Zero-point energy of ¹²¹Sb¹⁹F from local energies

The ³Σ⁻ state of ¹²¹Sb¹⁹F, not rotating and with electron spin ignored, is modelled in cm⁻¹ on the whole line by

H = −2.967 d²/dx² + V, V = 29770y² − 100y³ + 2700y⁴, y = 1 − e⁻ˣ < 1.

Here x = 1.7(r − 1.937) for a bond length r in Å, and the reduced mass 16.418 u gives the kinetic coefficient K = 2.967. V was fitted to B3LYP/def2-TZVPP energies from 1.73 to 2.27 Å (rms error 3 cm⁻¹ about its unrounded minimum) and made to keep a single well outside that range; the rounded numbers define H.

Enclose the lowest eigenvalue E₀, and test the spectroscopic formulas for ¹²¹Sb¹⁹F against it. All claims are about this model, not about experiment.

Bounds, including any figure marked "at least", are rounded outwards (lower ones down, upper ones up). Slacks and percentages come from the printed numbers.

Expanding, V = 29770(x² − 1.003x³ + 0.6791x⁴ + …). Perturbation theory then gives levels Y₀₀ + ωₑ(v + ½) − ωₑxₑ(v + ½)², with ωₑ = 2√(2.967·29770) = 594.39916, ωₑxₑ = 2.57837 and Dunham's constant Y₀₀ = 0.10215.

A Morse curve D(y − η)² has levels (2v + 1)√(KD)(1 − η) − K(v + ½)². With D = 29795 and η = 8×10⁻⁶, V minus that curve is about −1.907×10⁻⁶ + 0.4767y − 25y² − 100y³ + 2700y⁴, which is at least −0.063 (lowest at y = 0.079). So

E₀ ≥ √(2.967·29795)·0.999992 − 2.967/4 − 0.063 ≥ 296.51.

For A = d/dx + W(y), H = K A†A + U with U = V − KW² + K(1 − y)dW/dy, so E₀ ≥ min U. A linear W repeats the Morse comparison. A term wy² in W would cancel the −100y³ at w ≈ −0.168, and keeps U bounded below for |w| < √(2700/2.967) = 30.2. Take

W = −0.5017 + 100.21y − 0.17y²,
U ≈ 296.576 + 0.002118y − 24.24y² + 1.09y³ + 2700y⁴.

U has minima 296.521 at y = −0.067 and 296.522 at y = 0.067, so E₀ ≥ 296.52. That removes 6.8% of the Morse bound's slack. It is still 0.14 under the best upper bound below, 296.6561309. In an uncertified grid solution the discarded K⟨A†A⟩ accounts for 0.00018 cm⁻¹, and the rest is the mean of U above the bound.

From above, take φ = exp(−99.8x − 100.3e⁻ˣ). Integrating by parts, 200.6⟨yⁿ⁺¹⟩ = (1 − n)⟨yⁿ⟩ + n⟨yⁿ⁻¹⟩, so ⟨y⟩ = 0.004985, ⟨y²⟩ = 0.004985044865, ⟨y³⟩ = 2.4851×10⁻⁵ and ⟨y⁴⟩ = 7.430425×10⁻⁵. The kinetic energy is 2.967·99.8/2, and

E₀ ≤ ⟨H⟩ ≈ 148.0533000 + 148.4047856 − 0.0024851 + 0.2006215, at most 296.656223.

The local energy Hφ/φ ≈ 296.848 − 78.29y² − 100y³ + 2700y⁴ has variance σ² = 0.16279. Also V ≥ 29800y² − 1, which puts E₁ above 884.3. Temple's inequality, E₀ ≥ ⟨H⟩ − σ²/(E₁ − ⟨H⟩), then lowers ⟨H⟩ by 0.16279/(884.3 − 296.656223) ≈ 0.0002770, to E₀ ≥ 296.655945.

Now multiply φ by a polynomial F(y). Any positive ψ gives Barta's bound E₀ ≥ min Hψ/ψ, which is the factorization with W = −ψ′/ψ; a linear program chooses F for it. Temple's bound uses the F of lowest energy (Ritz's). Each slack is the distance below 296.6561309, relative to the anharmonic shift |E₀ − ωₑ/2| = 0.543.

degree ≤ | Barta | slack | Temple | slack | Ritz (upper) | time
0 | 296.07 | 108% | 296.655945 | 0.034% | 296.656223 | 100 ms
2 | 296.51 | 27% | 296.65594 | 0.035% | 296.656188 | 400 ms
4 | 296.52 | 25% | 296.6561275 | 0.00063% | 296.6561317 | 500 ms
6 | 296.6523 | 0.71% | 296.6561308 | 1.8×10⁻⁵% | 296.6561309 | 800 ms
8 | 296.65597 | 0.030% | 296.6561308 | 1.8×10⁻⁵% | 296.6561309 | 1.3 s

Barta's certificate for degree ≤ 6 is F = 1 + 0.002146y + 0.03299y² + 0.0922y³ − 1.07y⁴ − 0.733y⁵ + 0.68y⁶. Its local energy dips to 296.65245 at y = −0.141, 296.65239 at y = −0.013 and 296.65239 at y = 0.106, while φ has an rms width of 0.070 in y. Sturm's theorem shows that neither F nor (H − 296.6523)(Fφ)/φ has a root with y ≤ 1.

Barta's bound passes Temple's for φ alone at degree 8. For ¹²¹Sb¹⁹F the best enclosure is 296.6561308 ≤ E₀ ≤ 296.6561309 cm⁻¹. Hence ωₑ/2 = 297.200 is too high by at least 0.54, ωₑ/2 − ωₑxₑ/4 = 296.555 is too low by at least 0.10 and ωₑ/2 − ωₑxₑ/4 + Y₀₀ = 296.65714 is too high by at least 0.0010.

Gaps and ratios use the printed bounds unless stated. Intermediate decimals and uncertified values are each rounded from full precision, but the tested formulas use the printed constants. The final lower bound is the table's at degree 6, and the worked certificates are lower rungs.